Lehmann's bounds on four ¹B₂ levels of two electrons on charges 3/2, 3/2, 3/2 and 1 (centred triangle, R = 1.5 bohr)

Two electrons move in the continuum around fixed point charges: X(2), X(3) and X(4) form an equilateral triangle, at a distance R from X(1) at its centre, where R = 1.5. In atomic units Ĥ = h₁ + h₂ + 1/r₁₂, with h = −∇²/2 − (3/2)/r_X(1) − (3/2)/r_X(2) − (3/2)/r_X(3) − 1/r_X(4). Energies omit the Coulomb energy among the centres, (3/2)/1.5 + 2·(9/4)/1.5 + 2·(3/2)/2.598 + (9/4)/2.598 ≈ 6.021. The point group is C2v, with X(1) at (0, 0, 0.14), X(2) at (0, 1.30, −0.61), X(3) at (0, −1.30, −0.61) and X(4) at (0, 0, 1.64). In the sector ¹B₂ (transforming like y), the levels are E₀ ≤ E₁ ≤ …, with each multiplet counted once. Enclose the lowest few together.

Energy bounds are rounded outwards (lower ones and ρ down, upper ones up), and certified gaps are rounded up. Heights above E₀ and their percentages come from the printed bounds.

The states of h below −0.68 are counted by the eigenvalues above 1 of its Birman–Schwinger kernel. Expanding that in 1540 Sturmians, with a bound on the rest, shows that eigenvalue number 31 is at most 0.977, so there are only 30: 13×a₁ + 7×b₂ + 7×b₁ + 3×a₂. Gaussian orbitals |i⟩ approximate those, and 3×a₁ + 2×b₂ + a₂ + b₁ more allow for correlation. Bounds on their residuals prove h ≥ Σ eᵢ|i⟩⟨i| − 0.68(1 − P), where P projects on all 37. These are the main ones used below, with their radius about the centre of charge, their mean inverse distance from each kind of centre (which shows where they sit) and their e:

orbital | √⟨r²⟩ | ⟨1/r_X(1)⟩ | ⟨1/r_X(2)⟩ | ⟨1/r_X(4)⟩ | e
1a₁ | 1.07 | 1.51 | 0.76 | 0.61 | −3.831
1b₂ | 1.61 | 0.71 | 1.05 | 0.42 | −2.953
2a₁ | 1.65 | 0.83 | 0.77 | 0.78 | −2.663
3a₁ | 1.96 | 0.91 | 0.58 | 0.82 | −2.128
2b₂ | 2.2 | 0.56 | 0.52 | 0.55 | −1.652
3b₂ | 3.2 | 0.42 | 0.44 | 0.30 | −1.330
4b₂ | 3.2 | 0.36 | 0.39 | 0.36 | −1.015
5b₂ | 3.9 | 0.34 | 0.34 | 0.33 | −0.945

Without repulsion a configuration has its bare energy, the sum of its e. A state with an electron outside P is only known to lie above −3.831 − 0.68 = −4.511, a ceiling on every bound from these orbitals. Bazley's projection restores part of the repulsion: by Cauchy–Schwarz, 1/r₁₂ is at least the operator that is (Q r₁₂ Q)⁻¹ on a set Q of configurations and 0 elsewhere, so that replacement lowers every level.

Alone in Q, a configuration is lifted by 1/⟨r₁₂⟩, which is less than its true ⟨1/r₁₂⟩, while the others stay at their bare energies. The lowest few are:

sector | configuration | bare | ⟨r₁₂⟩ | bare + 1/⟨r₁₂⟩ | ⟨1/r₁₂⟩
¹B₂ | 1a₁ 1b₂ | −3.831 − 2.953 = −6.784 | 1.518 | −6.13 | 0.853
¹B₂ | 1b₂ 2a₁ | −2.953 − 2.663 = −5.616 | 1.860 | −5.08 | 0.773
¹B₂ | 1a₁ 2b₂ | −3.831 − 1.652 = −5.483 | 2.271 | −5.04 | 0.562
¹B₂ | 1a₁ 3b₂ | −3.831 − 1.330 = −5.161 | 3.141 | −4.84 | 0.429
¹B₂ | 1b₂ 3a₁ | −2.953 − 2.128 = −5.081 | 2.224 | −4.63 | 0.609
¹B₂ | 1a₁ 4b₂ | −3.831 − 1.015 = −4.846 | 3.205 | −4.53 | 0.372
¹B₂ | 1a₁ 5b₂ | −3.831 − 0.945 = −4.776 | 3.742 | −4.51 | 0.339

That projection supplies a ρ ≤ Eₙ. Take the lowest n Ritz functions ψ of K correlated Gaussians, with upper bounds λ and residuals r = (Ĥ − λ)ψ. If their matrix of (Ĥ − x)(Ĥ − ρ) has k negative eigenvalues, then at least k levels lie between x and ρ, so Eₙ₋ₖ > x. That is Lehmann's bound. Even with half its kinetic energy, h is certified to stay above −5.2. So with T the electrons' kinetic energy and any s > 0, Ĥ + c ≥ (T + s)/2 for c = 10.4 + s/2. Dividing the product by Ĥ + c gives a weighted bound, in which (ρ + c)μ takes the place of ‖r‖² when x is near λ, for a certified μ ≥ 2⟨r|(T + s)⁻¹|r⟩. For comparison, "one by one" estimates the gap from applying that to single functions from the top down, each taking as its ρ the better of the result for the level above and Bazley's bound on it.

¹B₂ has 16·9 (a₁⊗b₂) + 8·4 (b₁⊗a₂) = 176 configurations. With Q made from the lowest orbitals:

orbitals | size of Q | E₀ ≥ | E₁ ≥ | E₂ ≥ | E₃ ≥ | E₄ ≥
2 | 1 | −6.126 | −5.616 | −5.483 | −5.161 | −5.081
3 | 2 | −6.114 | −5.483 | −5.161 | −5.081 | −5.045
4 | 3 | −6.114 | −5.483 | −5.161 | −5.047 | −4.846
6 | 4 | −6.109 | −5.483 | −5.161 | −5.047 | −4.846
9 | 11 | −6.102 | −5.161 | −5.096 | −4.953 | −4.846
13 | 21 | −6.086 | −5.092 | −4.949 | −4.846 | −4.823
30 | 112 | −6.078 | −5.084 | −4.933 | −4.809 | −4.558
33 | 141 | −6.069 | −5.081 | −4.924 | −4.803 | −4.554
37 | 176 | −6.055 | −5.076 | −4.916 | −4.797 | −4.550

Take n = 4, ρ = −4.55, s = 2 and c = 11.4. In brackets is each Ritz value's gap to its weighted lower bound, with both rounded outwards:

K | λ₀ | λ₁ | λ₂ | λ₃ | seconds
8 | −5.903 (3.688) | −4.844 (4.164) | −4.672 (3.207) | −4.625 (1.991) | 0.6
16 | −5.974 (1.917) | −4.984 (2.138) | −4.794 (1.606) | −4.687 (1.601) | 1.2
32 | −5.998 (0.145) | −5.029 (0.836) | −4.845 (1.010) | −4.750 (0.907) | 2.7
64 | −6.008 (0.034) | −5.050 (0.189) | −4.867 (0.263) | −4.767 (0.312) | 7.8
128 | −6.0112 (0.0072) | −5.054 (0.034) | −4.872 (0.057) | −4.771 (0.064) | 27
256 | −6.0117 (0.0012) | −5.0558 (0.0052) | −4.8739 (0.0093) | −4.772 (0.011) | 89

At K = 256, the certified gaps compare with the estimates from the matrix's diagonal alone:

level | ‖r‖²/(ρ − λ) | unweighted gap | μ(ρ + c)/(ρ − λ) | weighted gap | one by one
E₀ | 0.285/1.4617 ≈ 0.19 | 0.21 | 0.000236·6.85/1.4617 ≈ 0.0011 | 0.0012 | 0.0016
E₁ | 0.210/0.5058 ≈ 0.42 | 0.58 | 0.000379·6.85/0.5058 ≈ 0.0051 | 0.0052 | 0.016
E₂ | 0.232/0.3239 ≈ 0.72 | 0.72 | 0.000433·6.85/0.3239 ≈ 0.0092 | 0.0093 | 0.031
E₃ | 0.191/0.222 ≈ 0.86 | 0.70 | 0.000334·6.85/0.222 ≈ 0.010 | 0.011 | 0.010

level | leading configurations (uncertified) | best enclosure | height above E₀
E₀ | 1a₁ 1b₂ 95% | [−6.0129, −6.0117] | —
E₁ | 1a₁ 2b₂ 55%, 1b₂ 2a₁ 35% | [−5.0610, −5.0558] | [0.9507, 0.9571] (±0.34%)
E₂ | 1b₂ 2a₁ 44%, 1a₁ 2b₂ 36% | [−4.8832, −4.8739] | [1.1285, 1.1390] (±0.46%)
E₃ | 1a₁ 3b₂ 87%, 1a₁ 7b₂ 6% | [−4.783, −4.772] | [1.2287, 1.2409] (±0.49%)